Replacing the long-range repulsion in an acyclic C₁₀H₁₂ non-Kekulé diradical by a short-range lower bound

The molecule is C₁₀H₁₂, with the SMILES [CH2]C(=C)C(=CC=C)C([CH2])=C. Its 10 carbons, numbered in that order, have one π orbital each, and the nine bonds are 1–2–3, 4–5–6–7, 8–9, 2–4, 4–8 and 8–10. The Hamiltonian is H = −t Σ hᵢⱼ + U Σ nᵢ↑nᵢ↓ + Σ Vᵢⱼ(nᵢ − 1)(nⱼ − 1), where hᵢⱼ = Σσ (c†ᵢσ cⱼσ + h.c.) hops along a bond. Here t = 2.4 eV and U = 11.26 eV. The geometry is idealized as flat, with bonds of 1.4 Å and 120° angles; 1–2–4–5, 8–4–5–6, 2–4–8–9 and 4–5–6–7 are trans. The last sum has each pair of atoms once. At r Å apart, Vᵢⱼ is Ohno's form U/√(1 + (Ur/14.4)²) rounded to 0.01 eV, which at the shortest distances gives 7.59 eV at 1.40 Å, 5.25 eV at 2.425 Å and 4.68 eV at 2.80 Å.

E₀ is the lowest energy of this finite Pariser–Parr–Pople model with 10 π electrons. How much of the repulsion can a short-range model keep, while staying below it as an operator?

Bounds are rounded outwards (lower ones down, upper ones up), and the uniform repulsion W is rounded down. Errors come from the printed numbers.

Up to one-body terms the repulsion is ½Σᵢⱼ Vᵢⱼnᵢnⱼ, with Vᵢᵢ = U. Some of its rows are:
atom 1: 11.26, 7.59, 5.25, 5.25, 3.67, 3.28, 2.51, 4.68, 3.28, 5.25
atom 2: 7.59, 11.26, 7.59, 7.59, 5.25, 4.68, 3.28, 5.25, 3.67, 4.68
atom 3: 5.25, 7.59, 11.26, 5.25, 4.68, 5.25, 3.67, 3.67, 2.87, 3.28
atom 4: 5.25, 7.59, 5.25, 11.26, 7.59, 5.25, 3.67, 7.59, 5.25, 5.25
atom 5: 3.67, 5.25, 4.68, 7.59, 11.26, 7.59, 5.25, 5.25, 4.68, 3.67
atom 6: 3.28, 4.68, 5.25, 5.25, 7.59, 11.26, 7.59, 3.67, 3.28, 2.87
atom 7: 2.51, 3.28, 3.67, 3.67, 5.25, 7.59, 11.26, 2.87, 2.77, 2.31
atom 8: 4.68, 5.25, 3.67, 7.59, 5.25, 3.67, 2.87, 11.26, 7.59, 7.59

Put xᵢ = nᵢ − 1, so that Σxᵢ = 0; all eigenvalues below are on such neutral vectors. If V − W is positive semidefinite on them, dropping ½x·(V − W)x can only lower the energy. This is Onsager's argument, and it leaves the repulsion W and a one-body potential. The simpler model's ground state, tried in the full H, also gives an upper bound. A uniform on-site W can be as large as V's least eigenvalue, 1.769 eV, whose charge pattern is (0.13, −0.45, 0.12, 0.62, −0.33, 0.14, −0.05, −0.46, 0.16, 0.12). With W = 1.76 eV, the dropped term's mean in H's numerical ground state is spread over V's eigenvectors as follows.

eigenvalue v | ⟨x²⟩ along it | ½(v − 1.76)⟨x²⟩
1.769 | 0.6535 | 0.003
2.491 | 0.5575 | 0.204
2.660 | 0.5562 | 0.250
4.068 | 0.4837 | 0.558
5.005 | 0.2602 | 0.422
5.971 | 0.2289 | 0.482
7.717 | 0.2160 | 0.643
12.508 | 0.0554 | 0.298
15.501 | 0.0706 | 0.485

A small semidefinite program then chooses, for each of three ranges, a W that is positive semidefinite on neutral vectors and makes that mean nearly least, and V − W ⪰ 0 is checked exactly after rounding. The table has each entry where some W isn't 0.

atom or pair | V | W on-site | W up to one bond | W up to two bonds
1 | 11.26 | 4.70 | 4.05 | 5.70
2 | 11.26 | 0.29 | 3.86 | 5.80
3 | 11.26 | 5.55 | 5.57 | 6.54
4 | 11.26 | 1.78 | 4.14 | 6.45
5 | 11.26 | 2.41 | 4.61 | 5.38
6 | 11.26 | 0.97 | 2.51 | 5.05
7 | 11.26 | 5.26 | 5.40 | 7.79
8 | 11.26 | 0.70 | 4.28 | 6.39
9 | 11.26 | 4.35 | 4.96 | 6.70
10 | 11.26 | 4.16 | 4.60 | 6.13
1–2 | 7.59 | 0 | 0.91 | 2.58
2–3 | 7.59 | 0 | 1.68 | 2.95
2–4 | 7.59 | 0 | 1.10 | 2.88
4–5 | 7.59 | 0 | 1.52 | 2.37
4–8 | 7.59 | 0 | 1.21 | 3.11
5–6 | 7.59 | 0 | 0.96 | 2.13
6–7 | 7.59 | 0 | 0.67 | 3.12
8–9 | 7.59 | 0 | 1.40 | 3.32
8–10 | 7.59 | 0 | 1.48 | 2.90
1–3 | 5.25 | 0 | 0 | 1.52
1–4 | 5.25 | 0 | 0 | 1.29
2–5 | 5.25 | 0 | 0 | 0.51
2–8 | 5.25 | 0 | 0 | 0.47
3–4 | 5.25 | 0 | 0 | 0.93
4–6 | 5.25 | 0 | 0 | 0.44
4–9 | 5.25 | 0 | 0 | 1.05
4–10 | 5.25 | 0 | 0 | 1.37
5–7 | 5.25 | 0 | 0 | 0.96
5–8 | 5.25 | 0 | 0 | 0.66
9–10 | 5.25 | 0 | 0 | 1.66

Each interacting model's energy is certified by Barta's inequality in Lieb's cone of spin-reflection-positive states, in about 0.5 s. The best determinant found, with Sᶻ = 1, gives −17.481 eV, which is 1.088 eV above the last row's upper bound. Errors are measured from that bound, as shares of this correlation energy.

W | largest eigenvalue of V − W | dropped term's mean in H's state | Σ⟨nᵢ↑nᵢ↓⟩ in the simpler model | E₀ ≥ | E₀ ≤ | lower bound's error
none (Hartree) | 15.50 | 6.058 | degenerate | −26.277 | – | 708%
uniform on-site | 13.74 | 3.345 | 1.94 | −22.587 | −17.690 | 369%
on-site | 12.68 | 2.065 | 1.72 | −20.961 | −18.149 | 220%
up to one bond | 10.07 | 1.149 | 1.67 | −19.837 | −18.421 | 117%
up to two bonds | 5.79 | 0.666 | 1.61 | −19.281 | −18.517 | 65%
all of V | 0.00 | 0.000 | 1.54 | −18.570 | −18.569 | –

Cutting V off in the fluctuations x, while keeping the one-body potential, isn't safe. Taking U alone or U and the bonds' Vᵢⱼ as W leaves least eigenvalues of −9.49 and −10.73 eV in V − W, and gives energies of about −10.741 and −20.359 eV, the first of which is above E₀.